The scattering length of the finite-range potential (1 − r³)/r in the s wave, bounded by its Born series

In the continuum in three dimensions, H = −∇² + g v(r) (ħ = 1, mass ½), with v(r) = (1 − r³)/r for r < 1 and v = 0 beyond. At zero energy and ℓ = 0 the radial function R approaches 1 − a/r. How tightly do N Born terms confine a at g = −1.81 and g = 50, and what changes with ℓ = 1?

Bounds are rounded outwards (lower ones down, upper ones up), as is the limit on the eigenvalues x, but coefficients in formulas go to the nearest. Percentages, except shares of μ, come from the printed numbers.

Expand R = Σ(−g)ⁿfₙ from the free solution f₀ = 1. Later orders are bounded and solve −fₙ₊₁″ − 2fₙ₊₁′/r = v fₙ with fₙ₊₁′(1) = −fₙ₊₁(1). Then a = m₀g − m₁g² + m₂g³ − …, with mₙ = fₙ₊₁(1).

v f₀ = 1/r − r²
f₁ = 3/4 − r/2 + r⁴/20
m₀ = 3/10 = 0.3
v f₁ = 3/(4r) − 1/2 − 3r²/4 + 11r³/20 − r⁶/20
f₂ = 333/800 − 3r/8 + r²/12 + 3r⁴/80 − 11r⁵/600 + r⁸/1440
m₁ = 13/90 ≈ 0.1444444
v f₂ = 333/(800r) − 3/8 + r/12 − 333r²/800 + 33r³/80 − 61r⁴/600 − 3r⁶/80 + 137r⁷/7200 − r¹⁰/1440
f₃ = 55829/259200 − 333r/1600 + r²/16 − r³/144 + 333r⁴/16000 − 11r⁵/800 + 61r⁶/25200 + r⁸/1920 − 137r⁹/648000 + r¹²/224640
m₂ = 39649/546000 ≈ 0.07261722
m₃ = 5004691/136136000, m₄ ≈ 0.01863489, m₅ ≈ 0.009448378, m₆ ≈ 0.004790807

These are moments of a positive measure μ on the eigenvalues x of the Birman–Schwinger kernel K = √v (−∇²)⁻¹ √v, and a = ∫ g dμ/(1 + gx). Here Tr K = 3/4 = 0.75 and Tr K² = 27/100 = 0.27, which exceeds each x², so 0 < x < 1/1.92. For g > −1.92, Jensen's inequality for dμ shows that (3g/10)/(1 + 13g/27) is below a for repulsion and above it for attraction. For x dμ it gives a ≤ 3g/10 − (13g²/90)/(1 + 118947g/236600). For (1 − 1.92x)dμ, whose mean is (m₁ − 1.92m₂)/(m₀ − 1.92m₁) = 25693/116025, it gives a ≥ 0.0394321g/(1 + 25693g/116025) + 0.260568g/(1 + 25g/48). With m₀m₂ − m₁² = 135769/147420000, m₀m₃ − m₁m₂ ≈ 0.00053958 and m₁m₃ − m₂² ≈ 0.000036870, the two-point Gauss rule sharpens the first formula to (3g/10 + 0.0313199g²)/(1 + 0.585881g + 0.0400335g²). Decimals are shown rounded, while these formulas, the Born sums and the bounds use unrounded ones. The tables use such rules for N moments, fixing nodes at the ends of the range as needed (Radau, Lobatto), and gaps are relative to a as found by direct integration.

At g = −1.81 the sector has no bound state, since 1.81 < 1.92:
N | Born sum | lower | upper | gap
1 | −0.5430 | −9.48 | −0.54 | 143%
2 | −1.016 | −8.81 | −4.22 | 74%
3 | −1.447 | −8.36 | −5.79 | 41%
4 | −1.841 | −7.79 | −6.228 | 25%
5 | −2.203 | −6.45 | −6.24269 | 3.3%
6 | −2.536 | −6.258 | −6.243623 | 0.23%
7 | −2.841 | −6.24391 | −6.24364065 | 0.0043%
Direct integration (uncertified) gives −6.24364119, so the four-term sum misses by 71% and the Gauss rule by 0.25%.

At g = 50 the series diverges, its radius being below m₀/m₁ ≈ 2.077:
N | Born sum | lower | upper | gap
1 | 15.00 | 0.554 | 15.0 | 1940%
2 | −346.1 | 0.598 | 1.647 | 141%
3 | 8731 | 0.645 | 1.184 | 73%
4 | −221000 | 0.715 | 1.078 | 49%
5 | 5602000 | 0.718 | 0.774 | 7.5%
6 | −1.420×10⁸ | 0.7396 | 0.771 | 4.2%
7 | 3.601×10⁹ | 0.7399 | 0.7451 | 0.70%
Direct integration (uncertified) gives 0.7431, so the upper bound has 92% of the slack at N = 4. The hard sphere's a ≤ 1 beats the upper bound up to N = 4.

With ℓ = 1, R approaches r − a/r², R/r = Σ(−g)ⁿfₙ, f₀ = 1 and −fₙ₊₁″ − 4fₙ₊₁′/r = v fₙ with fₙ₊₁′(1) = −3fₙ₊₁(1):
v f₀ = 1/r − r²
f₁ = 1/4 − r/4 + r⁴/28
m₀ = 1/28 ≈ 0.03571429
v f₁ = 1/(4r) − 1/4 − r²/4 + 2r³/7 − r⁶/28
f₂ = 43/1120 − r/16 + r²/40 + r⁴/112 − r⁵/140 + r⁸/2464
m₁ = 19/6160 ≈ 0.003084416
v f₂ = 43/(1120r) − 1/16 + r/40 − 43r²/1120 + r³/14 − 9r⁴/280 − r⁶/112 + 93r⁷/12320 − r¹⁰/2464
f₃ = 2143/443520 − 43r/4480 + r²/160 − r³/720 + 43r⁴/31360 − r⁵/560 + r⁶/1680 + r⁸/9856 − 31r⁹/443520 + r¹²/443520
m₂ = 1/3234 ≈ 0.0003092146
v f₃ = 2143/(443520r) − 43/4480 + r/160 − 2759r²/443520 + 43r³/3920 − 9r⁴/1120 + r⁵/504 − 43r⁶/31360 + 93r⁷/49280 − 59r⁸/88704 − r¹⁰/9856 + r¹¹/13860 − r¹⁴/443520
f₄ = 36629/65894400 − 2143r/1774080 + 43r²/44800 − r³/2880 + 2759r⁴/12418560 − 43r⁵/156800 + r⁶/6720 − r⁷/35280 + 43r⁸/2759680 − 31r⁹/1774080 + 59r¹⁰/11531520 + r¹²/1774080 − r¹³/2882880 + r¹⁶/134830080
m₃ = 82741/2556153600 ≈ 0.00003236934
Now Tr K = 1/4 = 0.25 and Tr K² = 1/70 ≈ 0.014286, so 0 < x < 1/8.3. For g > −8.3, 0.0175906g/(1 + 670g/13083) + 0.0181237g/(1 + 10g/83) ≤ a ≤ g/28 − (19g²/6160)/(1 + 40g/399). At g = −1.81 that is −0.077045 ≤ a ≤ −0.076987, around the integrated −0.07701152, a gap of 0.075% instead of 41%. The Gauss rule (g/28 + 0.00163859g²)/(1 + 0.132244g + 0.00276307g²) gives a ≤ −0.07701107. Numerically, the largest x is 1/9.329 instead of 1/1.972, and its share of μ 73% instead of 94%.